Cluster expansion of a lattice gas on the trillium lattice: how to share the energy among clusters

The infinite trillium lattice has sites (2,1,−1), (0,0,0), (−1,2,1), (1,−1,2), repeated with periods (4,0,0), (0,4,0) and (0,0,4), with metric R² = x² + y² + z². Each site has an occupation n = 0 or 1, and H = Σ V nᵢnⱼ + Σ W nᵢnⱼnₖ + Σ Y nᵢnⱼnₖnₗ − Σ μ nᵢ, counting each pair once, with couplings labelled by symmetry class. W acts on every image of the equilateral triangle (−2,1,−1), (0,0,0), (−1,2,1) (1 per site). Y acts on every image of the tetrahedron (2,1,−1), (0,0,0), (4,0,0), (3,2,1) (6 per site).

class | R² | example | pairs per site
1 | 6 | (2,1,−1) to (0,0,0) | 3
2 | 14 | (0,0,0) to (3,2,1) | 6
3 | 16 | (0,0,0) to (4,0,0) | 3

Bound the ground-state energy per site, E₀, for (V₁, V₂, V₃, W, Y, μ) = (6, −1, 1, 2, −1, 5), (6, −2, 1, 1, −1, 3) and (3, 1, −1, −1, −1, 3).

With spatial averages θ = ⟨n⟩, P = ⟨nᵢnⱼ⟩, T = ⟨nᵢnⱼnₖ⟩ and U = ⟨nᵢnⱼnₖnₗ⟩, the energy per site is E = 3V₁P₁ + 6V₂P₂ + 3V₃P₃ + WT + 6YU − μθ. If a cluster's energy ε averages to E over its symmetry images, then E₀ ≥ min ε. Equal shares divide each coefficient by the number of such terms in the cluster. Optimized shares, from a linear program, move weight between terms that are congruent under the lattice's symmetries. Consistent marginals also allow differences of congruent products that are not in H, which average to zero too. Every bound is checked exactly on all states. The clusters need not be nested, and a site's letter also stands for its value.

sites | cluster | terms in θ, P₁, P₂, P₃, T, U | states up to symmetry
7 | a (1,−1,−2), b (−2,1,−1), c (2,1,−1), d (0,0,0), e (−1,−2,1), f (−1,2,1), g (1,−1,2) | 7, 9, 6, 3, 3, 6 | 32
9 | a (2,1,−1), b (0,0,0), c (4,0,0), d (4,4,0), e (3,2,1), f (1,−1,2), g (1,3,2), k (5,3,2), l (2,1,3) | 9, 12, 12, 5, 3, 8 | 272
10 | a (2,1,−1), b (0,0,0), c (4,0,0), d (0,4,0), e (−1,2,1), f (3,2,1), g (1,−1,2), k (1,3,2), l (2,1,3), m (0,0,4) | 10, 15, 15, 6, 4, 9 | 352

The 7-site cluster can be checked by hand. The table below lists its states up to symmetry, with their sums of the terms in θ, P₁, P₂, P₃, T, U, and their energies.
For (6, −1, 1, 2, −1, 5), equal shares for (θ, P₁, P₂, P₃, T, U) are (−5/7, 2, −1, 1, 2/3, −1), which gives ε₁ ≥ −36/7. Adding (31/63)(a + b + c + e + f + g) − (62/21)d, which averages to 0, gives ε₁′ ≥ −11/3.
For (6, −2, 1, 1, −1, 3), equal shares are (−3/7, 2, −2, 1, 1/3, −1), which gives ε₂ ≥ −51/7. Adding (16/21)(a + b + c + e + f + g) − (32/7)d, which averages to 0, gives ε₂′ ≥ −5.
For (3, 1, −1, −1, −1, 3), equal shares are (−3/7, 1, 1, −1, −1/3, −1), which gives ε₃ ≥ −13/7. Adding (5/28)(a + b + c + e + f + g) − (15/14)d, which averages to 0, gives ε₃′ ≥ −3/2.

abcdefg | sums of its terms | 21ε₁ | 9ε₁′ | 21ε₂ | 3ε₂′ | 21ε₃ | 12ε₃′
0000000 | 0, 0, 0, 0, 0, 0 | 0 | 0 | 0 | 0 | 0 | 0
0000001 | 1, 0, 0, 0, 0, 0 | −15 | −2 | −9 | 1 | −9 | −3
0000011 | 2, 0, 1, 0, 0, 0 | −51 | −13 | −60 | −4 | 3 | 6
0000101 | 2, 1, 0, 0, 0, 0 | 12 | 14 | 24 | 8 | 3 | 6
0000110 | 2, 0, 0, 1, 0, 0 | −9 | 5 | 3 | 5 | −39 | −18
0000111 | 3, 1, 1, 1, 0, 0 | −3 | 12 | −6 | 6 | −6 | 3
0001000 | 1, 0, 0, 0, 0, 0 | −15 | −33 | −9 | −15 | −9 | −18
0001001 | 2, 1, 0, 0, 0, 0 | 12 | −17 | 24 | −8 | 3 | −9
0001011 | 3, 2, 1, 0, 0, 0 | 18 | −10 | 15 | −7 | 36 | 12
0001101 | 3, 3, 0, 0, 1, 0 | 95 | 23 | 106 | 6 | 29 | 8
0001110 | 3, 2, 0, 1, 0, 0 | 60 | 8 | 78 | 2 | −6 | −12
0001111 | 4, 4, 1, 1, 1, 1 | 101 | 30 | 97 | 7 | 20 | 5
0010011 | 3, 0, 3, 0, 0, 0 | −108 | −33 | −153 | −15 | 36 | 27
0010100 | 2, 0, 0, 0, 0, 0 | −30 | −4 | −18 | 2 | −18 | −6
0010101 | 3, 1, 1, 0, 0, 0 | −24 | 3 | −27 | 3 | 15 | 15
0010110 | 3, 0, 1, 1, 0, 0 | −45 | −6 | −48 | 0 | −27 | −9
0010111 | 4, 1, 3, 1, 0, 0 | −60 | −8 | −99 | −5 | 27 | 24
0011011 | 4, 3, 3, 0, 0, 0 | 3 | −12 | −36 | −12 | 90 | 45
0011100 | 3, 2, 0, 0, 0, 0 | 39 | −1 | 57 | −1 | 15 | 0
0011101 | 4, 4, 1, 0, 1, 0 | 101 | 30 | 97 | 7 | 62 | 29
0011110 | 4, 3, 1, 1, 0, 0 | 66 | 15 | 69 | 3 | 27 | 9
0011111 | 5, 5, 3, 1, 1, 1 | 86 | 28 | 46 | 2 | 74 | 38
0100111 | 4, 2, 2, 1, 0, 0 | 3 | 19 | −15 | 7 | 27 | 24
0101111 | 5, 6, 2, 1, 2, 2 | 142 | 52 | 116 | 12 | 46 | 22
0110101 | 4, 1, 2, 1, 0, 0 | −39 | 1 | −57 | 1 | 6 | 12
0110110 | 4, 1, 2, 2, 0, 0 | −18 | 10 | −36 | 4 | −15 | 0
0110111 | 5, 2, 4, 2, 0, 0 | −33 | 8 | −87 | −1 | 39 | 33
0111101 | 5, 5, 2, 1, 1, 0 | 128 | 46 | 109 | 11 | 74 | 38
0111110 | 5, 5, 2, 2, 1, 2 | 107 | 37 | 88 | 8 | 11 | 2
0111111 | 6, 7, 4, 2, 2, 3 | 127 | 50 | 65 | 7 | 58 | 31
1110111 | 6, 3, 6, 3, 0, 0 | −27 | 15 | −117 | −3 | 72 | 54
1111111 | 7, 9, 6, 3, 3, 6 | 126 | 54 | 21 | 3 | 42 | 24

For (6, −1, 1, 2, −1, 5), take particles only where 2x + 2y + z ≡ 0, 1, 11 mod 12 (12-site cell, space group P3₂21). Its moments (θ, P₁, P₂, P₃, T, U) are (1/4, 0, 1/12, 0, 0, 0), so E₀ ≤ −7/4. The table gives a lowest state of each cluster under equal shares, and its lower bounds. Gaps, in brackets, are relative to the ordering energy (a uniformly random configuration’s energy minus this one’s), 9/8 + 7/4 = 23/8. Consistent marginals gain nothing over optimized shares on these clusters.

sites | lowest state | equal | optimized
7 | 0010011 | −36/7 (118%) | −11/3 (67%)
9 | 011000011 | −163/45 (65%) | −9/5 (1.7%)
10 | 1000101000 | −27/10 (33%) | −9/5 (1.7%)

So −9/5 ≤ E₀ ≤ −7/4. On 7 sites equal shares pick 0010011, which, averaged over the cluster's symmetries, gives ⟨d⟩ = 0 but ⟨a⟩ = 1/2, although these are congruent.

For (6, −2, 1, 1, −1, 3), take particles only where 2x + y + z ≡ 0, 5, 7 mod 8 (8-site cell, space group P4₃). Its moments are (1/2, 1/6, 1/3, 1/6, 0, 0), so E₀ ≤ −2. Gaps, in brackets, are relative to the ordering energy, 1/2 + 2 = 5/2. An entry “same” repeats the bound to its left.

sites | lowest state | equal | optimized | marginals
7 | 0010011 | −51/7 (211%) | −5 (120%) | same
9 | 011000011 | −71/15 (109%) | −28/13 (6.2%) | −273/131 (3.4%)
10 | 1000101101 | −17/5 (56%) | −15/7 (5.7%) | −36/17 (4.7%)

So −273/131 ≤ E₀ ≤ −2.

For (3, 1, −1, −1, −1, 3), take particles only where x ≡ 3 mod 4 (4-site cell, space group R32). Its moments are (1/4, 0, 0, 1/4, 0, 0), so E₀ ≤ −3/2. Gaps, in brackets, are relative to the ordering energy, 1 + 3/2 = 5/2. Consistent marginals gain nothing over optimized shares on these clusters.

sites | lowest state | equal | optimized
7 | 0000110 | −13/7 (14%) | −3/2
9 | 000001110 | −11/5 (28%) | −3/2
10 | 0111000001 | −27/10 (48%) | −3/2

So E₀ = −3/2.

The linear programs for the two largest clusters took 0.1 s on 9 sites and 0.1 s on 10 sites.